Josephson array at offset charge 1/2 on the Kekulé honeycomb lattice: moment bootstrap

On the infinite Kekulé honeycomb lattice (disjoint hexagons, joined by link bonds), each site has a phase θ and an integer charge n = −i∂/∂θ. A site has 2 hexagon bonds and 1 link bond. With ν = n − 1/2 and θ_ij = θ_i − θ_j,
H = ½ Σ ν_i² − (2/3) Σ_hexagon cos θ_ij − (1/15) Σ_link cos θ_ij.
Bound the ground-state energy per site, e.

Bounds and proved ranges are rounded outwards (lower ends down, upper ends up). Gaps come from the rounded bounds.

A first lower bound is an uncertainty relation. Let C + iS = (2/3) Σ_hexagon exp i(θ − θ_j) + (1/15) exp i(θ − θ_link) around a site, so that C² + S² ≤ 1.96. For A = ν − i(1/2)S, A†A ≥ 0 reads ν² ≥ ½C − ¼S². A site's energy is at least ½ν² − ½C ≥ (1/8)C² − ¼C − 0.245, so e ≥ −0.37. Using instead ν² ≥ 1/4 and C ≤ 1.4 gives −0.575.

Trial states give the upper bounds −0.169 from a mean-field product with ⟨n⟩ = 0.50 and |⟨exp iθ⟩| = 0.74; −0.192 from a product of clusters of 4 sites.

The bootstrap works with the moments of a large periodic lattice's ground state, which stays a ground state when averaged over the space group, complex conjugation, the global phase and (θ, ν) → (−θ, −ν). Let 1 be a neighbour of site 0 across a hexagon bond and 2 be a neighbour across a link bond, with a prime for another such neighbour, and average over the choices. Products are Weyl-ordered. Then
e = ½⟨ν²⟩ − (2/3)⟨cos(θ₀ − θ₁)⟩ − (1/30)⟨cos(θ₀ − θ₂)⟩.
Minimizing this under constraints that the ground state obeys gives a lower bound. For any operators O, the matrix ⟨O†O′⟩ is positive (positivity), and ⟨[H, O]⟩ = 0 (stationarity). As no O can lower the energy, the matrix G(O, O′) = ½⟨O†[H, O′] + O′†[H, O]⟩ is positive too (stability). For example,
⟨[H, ν₀ exp i(θ₀ − θ₁)]⟩ = −1/3 − (1/3)⟨cos(θ₁ − θ₁′)⟩ − (1/30)⟨cos(θ₁ − θ₂)⟩ − ⟨ν₀ν₁ cos(θ₀ − θ₁)⟩ + ⟨ν₀² cos(θ₀ − θ₁)⟩ + (1/3)⟨cos(2θ₀ − 2θ₁)⟩ + (1/3)⟨cos(2θ₀ − θ₁ − θ₁′)⟩ + (1/30)⟨cos(2θ₀ − θ₁ − θ₂)⟩ = 0
⟨[H, ν₀ exp i(θ₀ − θ₂)]⟩ = −1/30 − (2/3)⟨cos(θ₁ − θ₂)⟩ − ⟨ν₀ν₂ cos(θ₀ − θ₂)⟩ + ⟨ν₀² cos(θ₀ − θ₂)⟩ + (1/30)⟨cos(2θ₀ − 2θ₂)⟩ + (2/3)⟨cos(2θ₀ − θ₁ − θ₂)⟩ = 0
G(ν, ν) = (2/3)⟨cos(θ₀ − θ₁)⟩ + (1/30)⟨cos(θ₀ − θ₂)⟩
G(exp(iθ), exp(iθ)) = 1/2
G(ν exp(iθ), ν exp(iθ)) = 1/8 + (3/2)⟨ν²⟩ + (2/3)⟨cos(θ₀ − θ₁)⟩ + (1/30)⟨cos(θ₀ − θ₂)⟩
G(exp(iθ), ν exp(iθ)) = 1/4 + ⟨ν²⟩

The first rung is positivity for the operators 1, ν₀, and ν_j and exp ±iθ_0j for the 3 neighbours j of site 0. Later rungs add stationarity and stability, which grow with the moments in use, and these groups of operators (not counting any that the first rung has):
phases (19 operators): exp iθ within three steps
far (51 operators): ν and exp iθ_ij on bonds with an end within two steps
two-step (18 operators): exp iθ_ik for two-step paths ijk that contain site 0
doubles (24 operators): exp 2iθ_ij on bonds at site 0, and exp ±i(θ_ji + θ_jk) for paths ijk that contain site 0
kicks (20 operators): exp iθ_i times 1, ν_i, ν_j or exp iθ_ij on the same bonds
currents (12 operators): ν_i exp ±iθ_ij there
integers: ⟨O†N(N − 1)O′⟩ is positive for phase factors O, as N = n₀ or n₀ + n_j is a whole number
Each dual certificate is checked in interval arithmetic. Its residual is controlled by a priori bounds from ⟨ν²⟩ ≤ 1.7, which holds because e is at most the energy of n = 0.

Each row keeps the earlier constraints. Where there was a choice, the first column shows the gap that each candidate would leave, and the best was taken. Gaps to −0.192 are relative to the best trial state's gain over the state n = 0, which is 1/8 + 0.192 = 0.317.
gap if added | added | moments | largest matrix | e ≥ | gap | seconds (other candidates excluded)
– | first rung | 13 | 11 | −0.324 | 42% | 0.02
phases 42%, far 36%, two-step 35%, doubles 28%, kicks 26%, currents 26%, integers 42%, stationarity 42%, stability 42% | kicks | 40 | 20 | −0.274 | 26% | 0.02
phases 22%, far 21%, two-step 24%, doubles 26%, currents 26%, integers 26%, stationarity 26%, stability 25% | far | 121 | 62 | −0.260 | 21% | 0.06
phases 21%, two-step 21%, doubles 21%, currents 20%, integers 21%, stationarity 21%, stability 21% | currents | 160 | 74 | −0.256 | 20% | 0.09
phases 20%, two-step 19%, doubles 17%, integers 17%, stationarity 18%, stability 16% | stability | 234 | 74 | −0.244 | 16% | 0.2
phases 16%, two-step 16%, doubles 15%, integers 15%, stationarity 16% | doubles | 577 | 98 | −0.240 | 15% | 1
phases 15%, two-step 15%, integers 14%, stationarity 15% | integers | 586 | 98 | −0.236 | 14% | 1
phases 14%, two-step 14%, stationarity 14% | two-step | 804 | 116 | −0.235 | 14% | 1
phases 14%, stationarity 13% | stationarity | 804 | 116 | −0.234 | 13% | 1
– | phases | 945 | 116 | −0.234 | 13% | 3
The last rung has 121 stationarity equations. Its gap is 16% without currents, 15% without far, 15% without doubles, 15% without integers, 14% without stability, 14% without two-step, 14% without stationarity and still 13% without kicks or without phases.

Some optimal moments of the first and last rungs follow. They are uncertified, and quantities at an optimum use their unrounded values. Extremizing a moment on the last rung, with the energy held below the best trial state's, proves a range for it. A dash marks a first-rung moment that isn't in e.
moment | first rung | last rung | proved range
⟨ν²⟩ | 0.26 | 0.39 | 0.33 to 0.53
⟨cos(θ₀ − θ₁)⟩ | 0.66 | 0.62 | 0.52 to 0.67
⟨cos(θ₀ − θ₂)⟩ | 0.51 | 0.45 | 0.001 to 0.62
⟨ν₀ν₁⟩ | – | −0.14 | −0.21 to −0.02
⟨cos(2θ₀ − 2θ₁)⟩ | – | 0.16 | 0.06 to 0.21
At the last optimum, G(exp(iθ), ν exp(iθ))² ≤ G(exp(iθ), exp(iθ)) G(ν exp(iθ), ν exp(iθ)) reads 0.644² ≤ 0.500 × 1.15. In all, −0.234 ≤ e ≤ −0.192. Fitted to the last rung's moments, the operator A ≈ ν₀ − 0.57i Σ_hexagon sin θ_0j − 0.18i Σ_link sin θ_0j + 0.088i Σ_hexagon sin 2θ_0j + 0.037i Σ_link sin 2θ_0j has ⟨A†A⟩ = 0.026 before rounding, against 0.39 for its first term alone, so its square is a nearly tight constraint.

With kicks, far, currents, stability and doubles added, at other Josephson couplings:
factor | e ≥ | trial state's e | ⟨ν²⟩
1/4 | −0.016 | 0.067 | 0.009 to 0.32
1/2 | −0.067 | −0.008 | 0.02 to 0.40
2 | −0.707 | −0.662 | 0.42 to 0.76
4 | −1.787 | −1.711 | 0.74 to 1.06